Solvable potentials from below for a quadratic-plus-quartic potential on the line

(a) A particle on the line has H = −d²/dx² + V with V = x⁴/4 + x²/2 (ħ²/2m = 1). E₀ < E₁ < … are its levels among odd states. Bound the first levels from below, each by its own solvable potential, and enclose the spacing E₁ − E₀.
(b) As in (a), with V = x⁴/4 + x².
(c) As in (a), with V = x⁴/4 + 2x².

Bounds are rounded outwards (lower ones down, upper ones up). Percentages and bounds on E₁ − E₀ come from the rounded numbers as printed.

(a) Writing ψ = xf(|x|) makes f a radial function in 3 dimensions, with ∇²f = f″ + 2f′/x and weight x². Below, x stands for |x|.

By the min–max principle, V ≥ V₀ + C everywhere puts each level at least C above the matching level of V₀. The best V₀ can differ for each n.

Level n = 0. The harmonic potential V₀ = 49x²/36 has levels eₙ = (7/6)(4n + 3). Since
  V − V₀ + 3/4 = x⁴/4 − 31x²/36 + 3/4 = (1/4)(x² − 31/18)² + 11/1296 ≥ 0
min–max gives E₀ ≥ 7/2 − 3/4 = 11/4.

Level n = 1. The harmonic potential V₀ = 16x²/9 has levels eₙ = (4/3)(4n + 3). Since
  V − V₀ + 5/3 = x⁴/4 − 23x²/18 + 5/3 = (1/4)(x² − 23/9)² + 11/324 ≥ 0
min–max gives E₁ ≥ 28/3 − 5/3 = 23/3.

Level n = 2. The harmonic potential V₀ = 9x²/4 has levels eₙ = (3/2)(4n + 3). Since
  V − V₀ + 49/16 = x⁴/4 − 7x²/4 + 49/16 = (1/4)(x² − 7/2)² ≥ 0
min–max gives E₂ ≥ 33/2 − 49/16 = 215/16.

Upper bounds. The eigenvalues of H on any two-dimensional subspace, its Ritz values, lie above E₀ and E₁ in turn. Take φ = e^(−3x²/4) and the orthogonal χ = (x² − 1)φ. Matrix elements are taken as (g, Hh) = ∫(g′h′ + Vgh). Averaging over the normalized φ², ⟨xⁿ⁺²⟩/⟨xⁿ⟩ = (n + 3)/3, so ⟨x²⟩ = 1, ⟨x⁴⟩ = 5/3, ⟨x⁶⟩ = 35/9 and ⟨x⁸⟩ = 35/3. Then
  (φ, Hφ) = ⟨x⁴/4 + 11x²/4⟩ = 5/12 + 11/4 = 19/6
  (φ, Hχ) = ⟨x⁶/4 + 5x⁴/2 − 23x²/4⟩ = 35/36 + 25/6 − 23/4 = −11/18
  (χ, Hχ) = ⟨x⁸/4 + 9x⁶/4 − 45x⁴/4 + 51x²/4⟩ = 35/12 + 35/4 − 75/4 + 51/4 = 17/3
  ‖χ‖² = ⟨x⁴ − 2x² + 1⟩ = 5/3 − 2 + 1 = 2/3
The Ritz values solve (E − 19/6)(E − 17/2) = 121/216, so E₀ ≤ 35/6 − √((8/3)² + 121/216) = 35/6 − √9942/36 < 3.07 and E₁ ≤ 35/6 + √((8/3)² + 121/216) = 35/6 + √9942/36 < 8.61.

So 2.75 ≤ E₀ ≤ 3.07 and 7.66 ≤ E₁ ≤ 8.61, which gives 4.59 ≤ E₁ − E₀ ≤ 5.86. Numerically (not certified) the levels are 3.058, 8.527 and 15.004, so the lower bounds 2.75, 7.66 and 13.43 miss by 5.6%, 16% and 29% of the first spacing.

(b) Level n = 0. The harmonic potential V₀ = 25x²/16 has levels eₙ = (5/4)(4n + 3). Since
  V − V₀ + 1/3 = x⁴/4 − 9x²/16 + 1/3 = (1/4)(x² − 9/8)² + 13/768 ≥ 0
min–max gives E₀ ≥ 15/4 − 1/3 = 41/12.

Level n = 1. The harmonic potential V₀ = 9x²/4 has levels eₙ = (3/2)(4n + 3). Since
  V − V₀ + 25/16 = x⁴/4 − 5x²/4 + 25/16 = (1/4)(x² − 5/2)² ≥ 0
min–max gives E₁ ≥ 21/2 − 25/16 = 143/16.

Level n = 2. The harmonic potential V₀ = 25x²/9 has levels eₙ = (5/3)(4n + 3). Since
  V − V₀ + 19/6 = x⁴/4 − 16x²/9 + 19/6 = (1/4)(x² − 32/9)² + 1/162 ≥ 0
min–max gives E₂ ≥ 55/3 − 19/6 = 91/6.

Upper bounds. Take φ = e^(−3x²/4) and the orthogonal χ = (x² − 1)φ. Averaging over the normalized φ², ⟨xⁿ⁺²⟩/⟨xⁿ⟩ = (n + 3)/3, so ⟨x²⟩ = 1, ⟨x⁴⟩ = 5/3, ⟨x⁶⟩ = 35/9 and ⟨x⁸⟩ = 35/3. Then
  (φ, Hφ) = ⟨x⁴/4 + 13x²/4⟩ = 5/12 + 13/4 = 11/3
  (φ, Hχ) = ⟨x⁶/4 + 3x⁴ − 25x²/4⟩ = 35/36 + 5 − 25/4 = −5/18
  (χ, Hχ) = ⟨x⁸/4 + 11x⁶/4 − 49x⁴/4 + 53x²/4⟩ = 35/12 + 385/36 − 245/12 + 53/4 = 58/9
  ‖χ‖² = ⟨x⁴ − 2x² + 1⟩ = 5/3 − 2 + 1 = 2/3
The Ritz values solve (E − 11/3)(E − 29/3) = 25/216, so E₀ ≤ 20/3 − √(3² + 25/216) = 20/3 − √11814/36 < 3.65 and E₁ ≤ 20/3 + √(3² + 25/216) = 20/3 + √11814/36 < 9.69.

So 3.41 ≤ E₀ ≤ 3.65 and 8.93 ≤ E₁ ≤ 9.69, which gives 5.28 ≤ E₁ − E₀ ≤ 6.28. Numerically (not certified) the levels are 3.639, 9.634 and 16.543, so the lower bounds 3.41, 8.93 and 15.16 miss by 3.8%, 12% and 23% of the first spacing.

(c) Level n = 0. The harmonic potential V₀ = 64x²/25 has levels eₙ = (8/5)(4n + 3). Since
  V − V₀ + 196/625 = x⁴/4 − 14x²/25 + 196/625 = (1/4)(x² − 28/25)² ≥ 0
min–max gives E₀ ≥ 24/5 − 196/625 = 2804/625.

Level n = 1. The harmonic potential V₀ = 25x²/9 has levels eₙ = (5/3)(4n + 3). Since
  V − V₀ + 49/81 = x⁴/4 − 7x²/9 + 49/81 = (1/4)(x² − 14/9)² ≥ 0
min–max gives E₁ ≥ 35/3 − 49/81 = 896/81.

Level n = 2. The harmonic potential V₀ = 81x²/25 has levels eₙ = (9/5)(4n + 3). Since
  V − V₀ + 8/5 = x⁴/4 − 31x²/25 + 8/5 = (1/4)(x² − 62/25)² + 39/625 ≥ 0
min–max gives E₂ ≥ 99/5 − 8/5 = 91/5.

Upper bounds. Take φ = e^(−7x²/8) and the orthogonal χ = (x² − 6/7)φ. Averaging over the normalized φ², ⟨xⁿ⁺²⟩/⟨xⁿ⟩ = 2(n + 3)/7, so ⟨x²⟩ = 6/7, ⟨x⁴⟩ = 60/49, ⟨x⁶⟩ = 120/49 and ⟨x⁸⟩ = 2160/343. Then
  (φ, Hφ) = ⟨x⁴/4 + 81x²/16⟩ = 15/49 + 243/56 = 1821/392
  (φ, Hχ) = ⟨x⁶/4 + 543x⁴/112 − 439x²/56⟩ = 30/49 + 8145/1372 − 1317/196 = −117/686
  (χ, Hχ) = ⟨x⁸/4 + 519x⁶/112 − 3037x⁴/196 + 2689x²/196⟩ = 540/343 + 7785/686 − 45555/2401 + 8067/686 = 13707/2401
  ‖χ‖² = ⟨x⁴ − 12x²/7 + 36/49⟩ = 60/49 − 72/49 + 36/49 = 24/49
The Ritz values solve (E − 1821/392)(E − 4569/392) = 4563/76832, so E₀ ≤ 3195/392 − √((687/196)² + 4563/76832) < 4.64 and E₁ ≤ 3195/392 + √((687/196)² + 4563/76832) < 11.67.

So 4.48 ≤ E₀ ≤ 4.64 and 11.06 ≤ E₁ ≤ 11.67, which gives 6.42 ≤ E₁ − E₀ ≤ 7.19. Numerically (not certified) the levels are 4.633, 11.636 and 19.392, so the lower bounds 4.48, 11.06 and 18.20 miss by 2.2%, 8.2% and 17% of the first spacing.